Glauber dynamics of a lattice gas on the square lattice with diagonals

Every site of the square lattice with diagonals (each site has 4 axial bonds and 4 diagonal bonds) has a particle (●) or none (○). A configuration's weight has a factor 1/2 per axial bond with both ends occupied, 0 per diagonal bond with both ends occupied and 1/4 per particle. At rate 1 each site is redrawn given the rest. Bound the generator's least nonzero decay rate Δ, for all large periodic systems whose sides are multiples of 6 cells.

All bounds and ranges are rounded outwards (lower limits down, upper ones up). The percentage width comes from the printed bounds.

Dobrushin's bound. A one-site difference between two coupled copies heals at rate 1. It spreads to a neighbour no faster than its influence, the total variation by which it changes that neighbour's law. So Δ ≥ 1 − Σ influence. Throughout, outside neighbours are treated as independent, even if shared or adjacent, which only adds cases. A site's law, as one neighbour (the partner) changes, with one row for each value of its odds:
other neighbours | odds ●:○ without the partner | P(●) if the partner is ●, ○ | influence
axial bond:
axial ●●●, diagonal ●●●● | 0:1 | 0, 0 | 0
axial ●●●, diagonal ○○○○ | 1:32 | 1/65, 1/33 | 32/2145
axial ●●○, diagonal ○○○○ | 1:16 | 1/33, 1/17 | 16/561
axial ●○○, diagonal ○○○○ | 1:8 | 1/17, 1/9 | 8/153
axial ○○○, diagonal ○○○○ | 1:4 | 1/9, 1/5 | 4/45
diagonal bond:
axial ●●●●, diagonal ●●● | 0:1 | 0, 0 | 0
axial ●●●●, diagonal ○○○ | 1:64 | 0, 1/65 | 1/65
axial ●●●○, diagonal ○○○ | 1:32 | 0, 1/33 | 1/33
axial ●●○○, diagonal ○○○ | 1:16 | 0, 1/17 | 1/17
axial ●○○○, diagonal ○○○ | 1:8 | 0, 1/9 | 1/9
axial ○○○○, diagonal ○○○ | 1:4 | 0, 1/5 | 1/5
Here 1 − (4·4/45 + 4·1/5) is −7/45, so it fails.

Pairs. Minus the generator is a sum H of projectors hₓ = 1 − (conditional average over site x), which commute unless adjacent, so H² ≥ H + Σ{h,h′} over bonds. Also {h,h′} ≥ −c(h + h′), with c the two sites' maximal correlation given the rest. The largest distinct values:
bond | their odds without each other | joint weights | c²
axial | 1:4, 1:4 | [[1,8], [8,32]] | 32²/(9·40·9·40) = 16/2025
diagonal | 1:4, 1:4 | [[0,1], [1,4]] | 1²/(1·5·1·5) = 1/25
So the largest c on each bond equals the largest influence, and this gains nothing on Dobrushin.

The coefficient of h may depend on the other sites, which h leaves alone. An exact check shows {h,h′} + ah + a′h′ ≥ 0 with these a, listed by the site's odds without its partner, for partner ●, ○ (a dash where h vanishes):
axial bond: 1:32 → 0.4654, 0.8636; 1:16 → 0.9594, 0.0001; 1:8 → 0.366, 0.0316; 1:4 → 0.4281, 0.0418
diagonal bond: 1:64 → –, 0.8874; 1:32 → –, 0.888; 1:16 → –, 0.0589; 1:8 → –, 0.1112; 1:4 → –, 0.2001
Over its bonds, a site's a add up to 2·0.0001 + 2·0.366 + 4·0.0589 = 0.9678 amid axial ●●○○, diagonal ○○○○; 3·0.0316 + 0.4281 + 4·0.1112 = 0.9677 amid axial ●○○○, diagonal ○○○○; 4·0.0418 + 4·0.2001 = 0.9676 amid axial ○○○○, diagonal ○○○○. Leaving out cases in which two neighbours exclude each other, the largest possible sum is 0.9678, so Δ ≥ 0.0322.

Clusters. A semidefinite program shares the products in H² among the bonds and the connected sets of k sites, so that each set's Σb{h,h′} + Σah is ≥ 0 for every boundary. Then Δ ≥ 1 − Σa, summed over the sets that contain a site, amid neighbours that do not exclude each other.
k | shapes | boundary cases | Δ ≥ (each a constant) | Δ ≥ (each a depends on the neighbours) | unknowns in the latter | seconds
2 | 2 | 34 | fails (≈ −0.16) | 0.0328 | 13 | 0.03
3 | 4 | 426 | 0.201 | 0.251 | 84 | 0.4
Without the positive products of non-neighbours, k = 3 gives 0.199.

Upper bound. Δ ≤ ⟨H²⟩/⟨H⟩ for any test function. Take Σεₓuₓ, with u = 1, 0 on ●, ○ and ε having phases in multiples of π/3 whose differences have mean cosine 0 on axial bonds and −1 on diagonal bonds (averaging over the pattern's symmetric images gives every such bond that mean). With dₓ = hₓuₓ, the ratio is 1 + 2Σ_bonds Re(ε*ε′)⟨dd′⟩/Σ_sites |ε|²⟨d²⟩. Each average lies between its extremes over all boundary conditions of a surrounding patch:
patch | ⟨d²⟩ | ⟨dd′⟩ axial | ⟨dd′⟩ diagonal | Δ ≤
14 sites (0.08 s) | 0.063 to 0.161 | 0.0031 to 0.0133 | 0.0065 to 0.0267 | 0.839
20 sites (1 s) | 0.063 to 0.141 | 0.0031 to 0.012 | 0.0065 to 0.0225 | 0.816
Per cell, the last is 1 + (−4·0.0065)/(0.141). So 0.251 ≤ Δ ≤ 0.816, a width of 69% of the upper bound.